Weighted clusters for the spin-1/2 Heisenberg model on a six-coordinated trigonal net, J = (−1, 1)

Spins 1/2 sit on an infinite six-coordinated trigonal net. Its 3D cell has three sites (A1 to A3), and A3(0,0,1) is A3 shifted by (0,0,1) cells. Each cell's nine bonds form two symmetry classes:
class 1, J₁ = −1: A1–A2, A1–A3(0,0,1), A2–A3 (making chains)
class 2, J₂ = 1: A1–A2(0,−1,1), A1–A2(−1,−1,1), A1–A3(−1,0,0), A1–A3(−1,−1,0), A2–A3(−1,0,1), A2–A3(0,1,1) (making separate nets)
H = Σ J Sᵢ·Sⱼ counts each bond once, with ħ = 1. Bound the ground-state energy per site, e.

Bounds are rounded outwards (lower ones down, upper ones up). Unless stated otherwise, gaps and percentages come from the printed numbers.

Let c₁, c₂ be the means of ⟨S·S⟩ over each class. Then e = −c₁ + 2c₂. Adding angular momenta shows −c₁ ≥ −1/4 on a bond and 4c₂ ≥ −3/2 on a four-arm star (A1, A3(−1,0,0), A2(0,−1,1), A3(−1,−1,0), A2(−1,−1,1)). Multiplying by 1 and 0.5 and summing gives e ≥ −1.0000.

Any state bounds e from above. These repeat a unit along the given cell vectors, perhaps with commuting or disjoint gates on top, so that interval arithmetic can evaluate them on the infinite lattice.
optimized unit | repeated by | e ≤
nine unentangled spins | (1,0,0) (0,1,0) (0,0,3) | −0.5132
nine spins with 27 commuting gates exp(−iθSᶻSᶻ), one a bond, in local axes | (1,0,0) (0,1,0) (0,0,3) | −0.6487
one 9-site cluster | (1,0,0) (0,1,0) (0,0,3) | −0.5775
one 9-site cluster joined by two 4-site gates | (1,0,0) (0,1,0) (0,0,3) | −0.6209

For Anderson's cluster bound, spread one cell's total couplings, −3 for c₁ and 6 for c₂, over the matching terms in a cluster, to make an operator W. Averaged over its symmetry copies, ⟨W⟩ = 3e in the ground state, so e ≥ λ/3 for its lowest eigenvalue λ. The weights can be tuned, and other terms added with weights that cancel over equivalent places, since neither changes that average. These are six of 48 clusters tried with tuned weights, each the best trade-off of bound and simplicity in its size range, except IV, picked as a weaker contrast:
I, a pentagon: A1, A2, A3, A1(1,0,0), A2(0,−1,1)
II, a pentagon with three of its 20 neighbours: A1, A2, A3, A1(1,0,0), A2(0,−1,1), A3(0,0,1), A2(1,0,0), A3(−1,−1,0)
III, A1 with its six neighbours and four further sites: A1, A2, A3(0,0,1), A3(−1,0,0), A2(0,−1,1), A3(−1,−1,0), A2(−1,−1,1), A2(0,−1,0), A3(−1,0,1), A2(−1,−1,0), A3(−1,−1,1)
IV, a hexagon with six of its 24 neighbours: A1, A3(−1,0,0), A2(0,0,−1), A1(0,0,−1), A2(0,−1,0), A3(0,0,1), A2, A3, A2(−1,−1,0), A3(−1,−1,0), A1(0,−1,0), A1(−1,0,−1)
V, A1 with its six neighbours and six further sites: A1, A2, A3(0,0,1), A3(−1,0,0), A2(0,−1,1), A3(−1,−1,0), A2(−1,−1,1), A2(0,−1,0), A3(−1,0,1), A2(−1,−1,0), A3(−1,−1,1), A1(−1,0,−1), A1(0,−1,1)
VI, A1 with its six neighbours and seven further sites: A1, A3(−1,−1,0), A2(−1,−1,1), A2(−1,−1,0), A3(−1,−1,1), A1(−1,−1,0), A2, A3(0,0,1), A3(−1,0,0), A2(0,−1,1), A2(0,−1,0), A3(−1,0,1), A1(−1,0,−1), A1(0,−1,1)

The table has certified lower bounds on e, with the number of free weights in brackets. The gap is from a row's best bound to the best trial state's energy, relative to that energy's magnitude, 0.6487.
cluster | sites | bonds by class | equal weights | tuned weights | added pair terms | added four-site terms | gap | seconds
I | 5 | 2+3 | −1.1312 | −1.0297 (3) | none free | none free | 59% | <0.1
II | 8 | 4+5 | −1.1282 | −1.0085 (7) | −0.9703 (16) | −0.9630 (43) | 48% | 0.3
III | 11 | 4+8 | −0.9612 | −0.9075 (4) | −0.8039 (13) | −0.7959 (31) | 23% | 1
IV | 12 | 8+8 | −1.0669 | −0.9869 (7) | −0.9294 (18) | not run | 43% | 1
V | 13 | 6+10 | −1.0097 | −0.8849 (6) | −0.7924 (19) | not run | 22% | 4
VI | 14 | 8+10 | −1.0098 | −0.8849 (7) | −0.7899 (25) | not run | 22% | 7
On VI, tuned weights close 35% of the gap from −1.0098 and added pair terms 26%. The 11 sites of III beat the 12 of IV by 0.1335.

Number the sites of V from 1 to 13. Each row's terms share its weight evenly.
for | terms | equal weight | mean in a ground state of that W | tuned weight
c₁ | 1–2, 1–3 | −1 | 0.118 | −0.03
c₁ | 4–12, 5–13 | −1 | 0.149 | −1.47
c₁ | 6–10, 7–11 | −1 | 0.074 | −1.5
c₂ | 1–4, 1–5 | 1.2 | −0.361 | 2.76
c₂ | 1–6, 1–7 | 1.2 | −0.347 | 2.77
c₂ | 2–9, 3–8 | 1.2 | −0.635 | 0.01
c₂ | 8–11, 9–10 | 1.2 | −0.281 | 0.01
c₂ | 10–12, 11–13 | 1.2 | −0.616 | 0.45
Equal weights let c₂ be −0.635 on 2–9 but −0.281 on the equivalent 8–11. Tuning gives these two terms the weights 0.0050 and 0.0050, and both means become −0.357 in a mixture of the tuned W's lowest states. For total Sᶻ = 1/2, 3/2, 5/2, 7/2, 9/2, W's lowest levels are −2.6552, −2.6552, −2.6515, −2.6502, −2.6412, and no other sector goes below the least of them. With these rounded weights, interval Cholesky factorization proves W ≥ −2.6553, so e ≥ −0.8851. The table's −0.8849 comes from a separate certificate, with the weights tuned to seven decimals.

That optimum still tells apart operators that the lattice makes equivalent. Added terms equalize the sets (a), (b) and (c) in turn, each the best of up to four tried, using seven of the 13 further free weights.
set | added terms | mean just before its turn | weight
(a) | S·S on 1–8, 1–9 | −0.034 | 0.347
(a) | S·S on 1–10, 1–11 | −0.073 | 0.178
(a) | S·S on 2–4, 3–5 | −0.276 | −0.919
(a) | S·S on 4–10, 5–11 | −0.017 | 0.116
(a) | S·S on 6–8, 7–9 | 0.049 | 0.278
(b) | S·S on 2–10, 3–11 | 0.022 | −0.509
(b) | S·S on 4–6, 5–7 | 0.175 | 0.757
(b) | S·S on 8–10, 9–11 | −0.201 | −0.248
(c) | S·S on 2–6, 3–7 | −0.138 | −0.204
(c) | S·S on 6–12, 7–13 | 0.024 | 0.204
The eight earlier weights are now −1.936, −0.458, −0.606, 3.024, 2.78, 0.05, 0.073, 0.073. With this rounding, W ≥ −2.4127, so e ≥ −0.8043, a gain of 0.0808. With unrounded weights, the three steps bring 51%, 42% and 7% of the gain. The table's −0.7924 comes from a separate certificate, with all 19 free weights tuned to seven decimals.

The best lower bound is the table's entry for VI with added pair terms, whose certificate isn't printed. So −0.7899 ≤ e ≤ −0.6487, which is 0.1355 to 0.2767 below the unentangled state's −0.5132. Diagonalizing 9 sites with periods (2,1,0) (1,2,0) (0,0,1) gives an uncertified −0.6590.
uncertified mean | optimum of cluster VI | best trial state | difference × coefficient in e
c₁ | 0.1017 | 0.0491 | 0.0526
c₂ | −0.3441 | −0.2998 | 0.0886
The last column adds up to 0.1412, which is cluster VI's gap.

Retuning cluster V, without added terms, at other values of J₂ gives these bounds, beside its uncertified means:
J₂ | e ≥ | c₁ | c₂
0.25 | −0.3757 | 0.23 | −0.30
0.5 | −0.5358 | 0.20 | −0.34
0.75 | −0.7079 | 0.18 | −0.35
1.25 | −1.0649 | 0.16 | −0.36
1.5 | −1.2468 | 0.15 | −0.37
2 | −1.6140 | 0.14 | −0.37
Used as a trial state at another J₂, the original ground state has energy e + (2c₂)(J₂ − 1), which can't be below that row's bound. Since e ≤ −0.6487, J₂ = 2 gives c₂ ≥ (−1.6140 + 0.6487)/2 ≥ −0.483 and J₂ = 0.25 gives c₂ ≤ (−0.3757 + 0.6487)/(−1.5) ≤ −0.182.